A two-electron GaAs quantum dot in a magnetic field

Two electrons move in a continuous plane with ħω₀ = 2 meV of parabolic confinement and a perpendicular field of 0.6 T. GaAs is modelled by one band with m* = 0.067, dielectric constant 12.4 and |g*| = 0.44, taking 1 hartree = 27211.4 meV and μ_B = 0.057884 meV/T as exact. Is the ground state a singlet or a triplet?

Bounds on ε, on energies and on the fields at which levels change order are rounded outwards (lower ones down, upper ones up). Percentages come from the printed bounds.

In meV, ½ħω_c = 0.057884 × 0.6/0.067 = 0.5183642, ħω = √(2² + 0.5183642²) = 2.066084, and the effective hartree is 27211.4 × 0.067/12.4² = 11.85720. So the relative motion is p² + r²/4 + λ/r with λ = √(11.85720/2.066084) = 2.395615. If λ/r raises its lowest level of angular momentum m by ε, the energy is 2.066084(2 + m + ε) − 0.5183642m, less 0.44 × 0.057884 × 0.6 = 0.0152814 for the triplets of odd m. Only m ≥ 0 can win.

In the free state, Bazley gives ε ≥ min(λ/⟨r⟩, 2), and first order ε ≤ λ⟨r⟩/(2m + 1). The tangent 1/r ≥ 3/2a − r²/2a³ leaves an oscillator.
m | ⟨r⟩ | Bazley | a | tangent | first order
0 | √(π/2) | 1.911 | 1.9 | 1.8913 + 1(√0.3015 − 1), so 1.440 | 3.003
1 | (3/2)√(π/2) | 1.274 | 2.3 | 1.5624 + 2(√0.6062 − 1), so 1.119 | 1.502
2 | (15/8)√(π/2) | 1.019 | 2.6 | 1.3821 + 3(√0.7274 − 1), so 0.940 | 1.126

Now let f be that state times n powers of r. Rayleigh–Ritz gives upper bounds, and the inner projection λ/r ≥ λ|g⟩⟨g|r|g⟩⁻¹⟨g|, on the functions g = (free Hamiltonian − energy)f, gives lower ones.
m | at λ = 0 | simple bounds | n = 8
0 | 4.132 | [8.080, 10.337] | [8.19728, 8.19729]
1 | 5.665 | [8.296, 8.768] | [8.44520, 8.44521]
2 | 7.228 | [9.332, 9.555] | [9.43381, 9.43382]
The tangent at a = 3 puts m = 3 above 10.465 even with the Zeeman term, and rises by about 1.4 for each further m. So the ground state is the m = 0 singlet, with the m = 1 triplet 0.24791 to 0.24793 meV higher. Of the listed m, the simple bounds would leave m = 0 and 1 open.

The first five m have these energies at other fields, where a higher m may lie lower.
B (T) | ħω | λ | m = 0 | m = 1 | m = 2 | m = 3 | m = 4
0 | √(4 + 0²) = 2.000 | 2.435 | [7.982, 7.983] | [8.731, 8.732] | [10.168, 10.169] | [11.845, 11.846] | [13.631, 13.632]
0.15 | √(4 + 0.1296²) = 2.004 | 2.432 | [7.996, 7.997] | [8.613, 8.614] | [9.928, 9.929] | [11.475, 11.476] | [13.140, 13.141]
0.3 | √(4 + 0.2592²) = 2.017 | 2.425 | [8.036, 8.037] | [8.527, 8.528] | [9.726, 9.727] | [11.151, 11.152] | [12.702, 12.703]
0.9 | √(4 + 0.7775²) = 2.146 | 2.351 | [8.455, 8.456] | [8.475, 8.476] | [9.278, 9.279] | [10.287, 10.288] | [11.455, 11.456]
1.2 | √(4 + 1.037²) = 2.253 | 2.294 | [8.798, 8.799] | [8.606, 8.607] | [9.246, 9.247] | [10.085, 10.086] | [11.103, 11.104]
1.8 | √(4 + 1.5551²) = 2.5334 | 2.163 | [9.689, 9.690] | [9.107, 9.108] | [9.478, 9.479] | [10.040, 10.041] | [10.820, 10.821]

These selected pairs of levels provably change order:
m | n | between (T) | width/upper end | time
0 and 1 | 2 | 0.848 and 0.944 | 10% | 0.31 s
0 and 1 | 3 | 0.92825 and 0.92833 | 0.0086% | 0.24 s
0 and 1 | 4 | 0.92829 and 0.92830 | 0.0011% | 0.22 s
1 and 3 | 8 | 3.35463 and 3.35464 | 0.00030% | 0.26 s
1 and 2 | 8 | 2.97254 and 2.97255 | 0.00034% | 0.25 s